Which solvable potential comes closest to the Deutsch potential?

In the continuum in three dimensions, H = −½∇² + V(r) in atomic units, with V(r) = −(1 − e^(−2r))/r. With n radial nodes, bound the levels (n = 1, ℓ = 2), (n = 2, ℓ = 1), (n = 0, ℓ = 6) and (n = 2, ℓ = 3) by pointwise comparison with solvable potentials. Errors, in brackets, are relative to the binding energy.

Bounds are rounded outwards (lower ones down, upper ones up). Errors and the gap come from the printed numbers; errors marked "under" are worst cases, rounded up.

Let U be V plus the centrifugal term. If U − W ≥ c everywhere, min–max puts each level above c plus W's level, and U − W ≤ c puts it below. Each c is proved in interval arithmetic, for rounded parameters. Only some of the forms tried are listed. On each side the last is the best, leaving aside any that barely improves on a simpler one. Errors are measured from the middle of the node count's interval.

For n = 1, ℓ = 2, U = −(1 − e^(−2r))/r + 3/r², and a validated node count gives −0.0312349 < E < −0.0312348.
- The Coulomb form, W = ½[s(s − 1)/r² − b/r], has the level ½[−b²/(2n + 2s)²]. With s = 3 and b = 2: W = 3/r² − 1/r and U − W ≥ 0, tightest at r = ∞. Adding ½[−(2/8)²] ≈ −0.0312500 gives E ≥ −0.031250 (0.049%).
- From below, the search found no gain from moving s away from 3 in the Coulomb form.
- The oscillator form, W = ½[s(s − 1)/r² + b²r²], has the level ½[b(4n + 2s + 1)]. With s = 3 and b = 0.006: W = 3/r² + 0.000018r² and U − W ≤ −0.04952, tightest at r ≈ 30. Adding ½[0.006·11] ≈ 0.03300 gives E ≤ −0.0165 (47%).
- Kratzer, with s = 3.08 and b = 2.05: W = 3.2032/r² − 1.025/r and U − W ≤ 0.000769, tightest at r ≈ 16. Adding ½[−(2.05/8.16)²] ≈ −0.031557 gives E ≤ −0.03078 (1.5%).
- From above, the search found no gain from moving s away from 3 in the oscillator form.
The gap is 1.5%. This is how far the two best curves lie from U:
r | 4.6 | 11 | 22 | 28 | 37
probability inside r | 2% | 15% | 52% | 83% | 98%
Coulomb, below | 0.000022 | 3×10⁻¹¹ | under 10⁻¹² | under 10⁻¹² | under 10⁻¹²
Kratzer, above | 0.004915 | 0.000176 | 0.000052 | 0.000135 | 0.000242

For n = 2, ℓ = 1, U = −(1 − e^(−2r))/r + 1/r², and a validated node count gives −0.030865 < E < −0.030864.
- Coulomb, with s = 2 and b = 2: W = 1/r² − 1/r and U − W ≥ 0, tightest at r = ∞. Adding ½[−(2/8)²] ≈ −0.031250 gives E ≥ −0.03125 (1.2%).
- Oscillator, with s = 2 and b = 0.00366: W = 1/r² + 0.0000066978r² and U − W ≤ −0.03562, tightest at r ≈ 42. Adding ½[0.00366·13] ≈ 0.02379 gives E ≤ −0.0118 (62%).
- Kratzer, with s = 2.13 and b = 2.05: W = 1.20345/r² − 1.025/r and U − W ≤ 0.000769, tightest at r ≈ 16. Adding ½[−(2.05/8.26)²] ≈ −0.030798 gives E ≤ −0.03002 (2.7%).

For n = 0, ℓ = 6, U = −(1 − e^(−2r))/r + 21/r², and a validated node count gives −0.0102040817 < E < −0.0102040816.
- Coulomb, with s = 7 and b = 2: W = 21/r² − 1/r and U − W ≥ 0, tightest at r = ∞. Adding ½[−(2/14)²] ≈ −0.010204081633 gives E ≥ −0.01020408164 (under 6×10⁻⁷%).
- Oscillator, with s = 7 and b = 0.00242: W = 21/r² + 0.0000029282r² and U − W ≤ −0.02703, tightest at r ≈ 56. Adding ½[0.00242·15] ≈ 0.01815 gives E ≤ −0.0088 (14%).
- Kratzer, with s = 7.03 and b = 2.02: W = 21.19545/r² − 1.01/r and U − W ≤ 0.000128, tightest at r ≈ 39. Adding ½[−(2.02/14.06)²] ≈ −0.0103205 gives E ≤ −0.010192 (0.12%).

For n = 2, ℓ = 3, U = −(1 − e^(−2r))/r + 6/r², and a validated node count gives −0.0138887943 < E < −0.0138887942.
- Coulomb, with s = 4 and b = 2: W = 6/r² − 1/r and U − W ≥ 0, tightest at r = ∞. Adding ½[−(2/12)²] ≈ −0.0138888889 gives E ≥ −0.013888889 (0.00068%).
- Oscillator, with s = 4 and b = 0.0016: W = 6/r² + 0.00000128r² and U − W ≤ −0.02051, tightest at r ≈ 73. Adding ½[0.0016·17] ≈ 0.01360 gives E ≤ −0.0069 (50%).
- Kratzer, with s = 4.06 and b = 2.02: W = 6.2118/r² − 1.01/r and U − W ≤ 0.000119, tightest at r ≈ 42. Adding ½[−(2.02/12.12)²] ≈ −0.0138889 gives E ≤ −0.01376 (0.93%).

By these comparisons, the step from (n = 1, ℓ = 2) up to (n = 2, ℓ = 1) is between −0.0005 and 0.0013, which leaves their order open.